Barta bounds for the 2pσ level of LiH³⁺ at R = 1.5

An electron in ℝ³ has H = −½Δ − 3/r_A − 1/r_B in atomic units, with A and B fixed 1.5 apart. With ξ = (r_A+r_B)/1.5 and η = (r_B−r_A)/1.5, 2pσ is f(ξ)g(η), where f has no node and g has one node. We enclose its energy E without any integral.

Bounds are rounded outwards (lower ones down, upper ones up). Gaps come from the printed bounds.

For E = −(8/9)p², 2r_Ar_B(H−E) acts on fg as the sum of
X = −(ξ²−1)∂² − 2ξ∂ + p²(ξ²−1) − 6ξ and Y = −(1−η²)∂² + 2η∂ + p²(1−η²) − 3η.
X's lowest eigenvalue α and Y's second β grow with p and cancel at 2pσ, so α + β ≥ 0 at some p proves E ≥ −(8/9)p². Barta's inequality, applied between the nodes, keeps them within the ranges of Xf/f and Yg/g for trial functions with the right numbers of nodes. These ratios have poles unless Xf and Yg vanish at the nodes.

From below, take p = 1.575, t = (ξ−1)/(ξ+1) in [0,1), and f = (ξ+1)^(0.91) e^(−1.575ξ)h(t). Then Xf/f has the term (3.15×1.91 − 6)ξ ≥ 0.0165, and the rest is −3.7765 − 0.8281t − [t(1−t)²h″ + (1 − 6.48t − 0.82t²)h′]/h. Put h = exp(∫v dt) with v = 0.12. That makes the rest
−3.8965 − 0.0649t + 0.1272t² − 0.0144t³,
whose turning and end values are −3.8965 at t = 0, −3.9050 at 0.27 and −3.8486 at 1. Adding the ξ term's 0.0165, α ≥ −3.889.
Put g = (η−0.59)exp(∫v dη) with v = ℓ + (η−0.59)(0.37 − 0.1η), where ℓ ≈ 0.9050 has the least degree that makes Yg vanish at 0.59. Then Yg/g = 2.4806 − 3η − 2.4806η² − (1−η²)(0.9006 + 0.3892η + 0.0467η² − 0.0858η³ + 0.01η⁴) + 2η(0.6867 + 0.429η − 0.1η²) − (−2.3280 − 2.0101η − 0.74η² + 0.2η³), the last bracket coming from differentiating the factor (η−0.59). That is
3.9080 − 0.0056η − 0.0287η² + 0.0750η³ + 0.0367η⁴ − 0.0858η⁵ + 0.01η⁶,
whose turning and end values are 3.9424 at η = −1, 3.8961 at −0.66, 3.9082 at −0.08, 3.9058 at 0.33, 3.9134 at 0.85 and 3.9095 at 1. So β ≥ 3.896, α + β ≥ 0.007, and E ≥ −(8/9)(1.575)² ≥ −2.205. Here and below, coefficients are shown rounded, but each step and value uses the exact ones.

From above, take p = 1.565, and f = (ξ+1)^(0.916) e^(−1.565ξ)h(t). Then Xf/f has the term (3.13×1.916 − 6)ξ ≤ −0.00292, and the rest is −3.78308 − 0.83906t − [t(1−t)²h″ + (1 − 6.428t − 0.832t²)h′]/h. Put h = exp(∫v dt) with v = 0.116. That makes the rest
−3.89908 − 0.10686t + 0.12342t² − 0.01346t³,
whose turning and end values are −3.89908 at t = 0, −3.92344 at 0.47 and −3.89598 at 1. Adding the ξ term's −0.00292, α ≤ −3.8988.
Put g = (η−0.589)exp(∫v dη) with v = ℓ + (η−0.589)(0.366 − 0.088η), where ℓ ≈ 0.90188 has the least degree that makes Yg vanish at 0.589. Then Yg/g = 2.44923 − 3η − 2.44923η² − (1−η²)(0.88885 + 0.39752η + 0.05379η² − 0.07354η³ + 0.00774η⁴) + 2η(0.68631 + 0.41783η − 0.088η²) − (−2.33042 − 1.97976η − 0.732η² + 0.176η³)
= 3.89079 − 0.04514η − 0.04650η² + 0.11906η³ + 0.04605η⁴ − 0.07354η⁵ + 0.00774η⁶,
whose turning and end values are 3.89770 at η = −1, 3.88117 at −0.80, 3.89760 at −0.27, 3.87218 at 0.50 and 3.89846 at 1. So β ≤ 3.8985, α + β ≤ −0.0003, and E ≤ −(8/9)(1.565)² ≤ −2.177.

At p = 1.575, α's floor −3.889 becomes −4.59 without the coefficient 0.12. At p = 1.575, β's floor 3.896 becomes 3.12 with the node 0.59 at 0.54, 3.59 with the node 0.59 at 0.64, 2.76 without the coefficient 0.37 and 3.62 without the coefficient −0.1. Without (ξ+1)^(0.91), Xf/f would fall like −2.85ξ and give no bound.

Tuning p, the nodes and the polynomials in the two exponents, of the listed degrees in t and η, gives these bounds on E. It starts from a fit to the finite-difference results below. The slack is how far the floors lie under α and β at the true p.
degrees | lower | upper | gap/(−E) | slack under α, β | time
0, 1 | −3.51 | −1.79 | 79% | 0.7, 1 | 30 ms
0, 2 | −2.56 | −2.08 | 22% | 0.7, 0.1 | 70 ms
1, 3 | −2.196 | −2.179 | 0.78% | 0.002, 0.007 | 90 ms
1, 4 | −2.194 | −2.181 | 0.59% | 0.002, 0.004 | 90 ms
2, 5 | −2.19063 | −2.19022 | 0.019% | 0.0001, 0.0002 | 90 ms
3, 7 | −2.190451 | −2.190422 | 0.0013% | <10⁻⁶, 3×10⁻⁵ | 0.1 s
4, 9 | −2.1904353 | −2.1904341 | 5.5×10⁻⁵% | <10⁻⁶, 1×10⁻⁶ | 0.1 s

Finite differences, uncertified, give E ≈ −2.19043 and α = −β ≈ −3.898, with g vanishing at η ≈ 0.589.